Random springs in a harmonic square–octagon lattice: the zero-point energy

Atoms of mass 1 on the infinite square–octagon lattice (the 4.8.8 tiling, whose squares are joined by link bonds) have one displacement x each. A site has 2 square bonds and 1 link bond. A bond costs ½K(x_i − x_j)², with K = 4 (square) and 1 (link). Independently, with probability 1/2, each square bond has its stiffness multiplied by 1/4.
Bound the quantum ground-state energy per atom, e, with ħ = 1.

Bounds and ranges, including those in percent, are rounded outwards (lower ends down, upper ends up). Gaps and other percentages come from the printed bounds.

Let ξ = 1 or 1/4 be the factor on a square bond's stiffness, so that ξ_k = ⟨ξᵏ⟩ = 5/8, 17/32, 65/128, 257/512. With D the force-constant matrix in mass-weighted coordinates, e = ½ tr √D per atom. This is 1.38024 to 1.38032 if every ξ = 1, and 0.81584 to 0.81589 if every ξ = 1/4. It is jointly concave in the ξ's and, as a trace norm, jointly convex in their square roots. By Jensen's inequality, the uniform crystal with ξ = 5/8 gives e ≤ 1.1393, and that with ξ = 9/16 = ⟨√ξ⟩² gives e ≥ 1.0930. Raising one ξ lowers D^(−1/2), and with it the slope of e in any other, so e is also concave in the probability. Two pure domains thus give e ≥ 1/2 × 1.38024 + 1/2 × 0.81584 ≥ 1.0980.

At most μ₀ = 1 mode per atom can have ω > 0. The moments μ_k = tr Dᵏ per atom are sums over closed walks on the springs. Staying on one has the weight K(1/m_i + 1/m_j), and stepping to another at the same atom ±K/m. Using one square bond j times brings a factor ξ_j:
μ₁ = 1 + 8ξ₁ = 6
μ₂ = 2 + 16ξ₁ + 64ξ₂ + 32ξ₁² = 117/2
μ₃ = 4 + 48ξ₁ + 192ξ₂ + 96ξ₁² + 512ξ₃ + 768ξ₁ξ₂ = 1377/2
μ₄ = 8 + 128ξ₁ + 640ξ₂ + 448ξ₁² + 2048ξ₃ + 3072ξ₁ξ₂ + 4096ξ₄ + 8192ξ₁ξ₃ + 4608ξ₂² + 1024ξ₁²ξ₂ + 512ξ₁⁴ = 71281/8

Now 2e sums ω over the modes, and μ_k sums ω²ᵏ. By Hölder's inequality, e ≤ ½√(μ₀μ₁) ≤ 1.2248 and e ≥ ½√(μ₁³/μ₂) ≥ 0.9607. Polynomials that are nonnegative for ω ≥ 0 and have no odd power beyond ω, summed over the modes, do better:
(ω − 1.5)²(ω − 3.5)²(ω² + 10ω + 30.25) = ω⁶ − 34.25ω⁴ + 576.4375ω² − 1312.5ω + 833.765625 ≥ 0, so 2625e ≤ 833.765625μ₀ + 576.4375μ₁ − 34.25μ₂ + μ₃, or e ≤ 1.1342.
ω(ω − 2)²(ω − 4)²(11ω³ + 132ω² + 556ω + 864) = 11ω⁸ − 456ω⁶ + 6576ω⁴ − 47360ω² + 55296ω ≥ 0, so 110592e ≥ 47360μ₁ − 6576μ₂ + 456μ₃ − 11μ₄, or e ≥ 1.0435.

Such polynomials with n double roots need the moments up to μ_2n, and the best roots are Gauss nodes. The moments are exact, from an expansion in the fluctuations of ξ with the listed number of terms.
n | μ_2n/μ_(2n−1) | terms | e ≥ | e ≤ | gap/upper bound | seconds from n − 1 to n
2 | 12.9 | 36 | 1.058 | 1.134 | 6.7% | 0.002
3 | 14.2 | 134 | 1.085 | 1.119 | 3.0% | 0.003
4 | 14.9 | 473 | 1.0948 | 1.1137 | 1.7% | 0.005
5 | 15.4 | 1627 | 1.1018 | 1.1118 | 0.90% | 0.01
6 | 15.7 | 5465 | 1.1048 | 1.1110 | 0.56% | 0.03
8 | 16.2 | 58956 | 1.10728 | 1.11017 | 0.26% | 0.3
10 | 16.5 | 618871 | 1.10822 | 1.10986 | 0.15% | 4
11 | 16.6 | 1984964 | 1.10857 | 1.10977 | 0.11% | 10
In all, 1.10857 ≤ e ≤ 1.10977.

The random mixture lies 0.9% to 1.1% above two pure domains. At other probabilities, with n = 10:
probability | μ₁ | μ₂ | e ≥ | e ≤ | excess over domains
0.1 | 8.4 | 102.18 | 1.32734 | 1.32863 | 0.2% to 0.4%
0.25 | 7.5 | 85.125 | 1.24714 | 1.24857 | 0.6% to 0.8%
0.75 | 4.5 | 34.125 | 0.96386 | 0.96544 | 0.7% to 0.9%
0.9 | 3.6 | 20.58 | 0.87490 | 0.87644 | 0.2% to 0.5%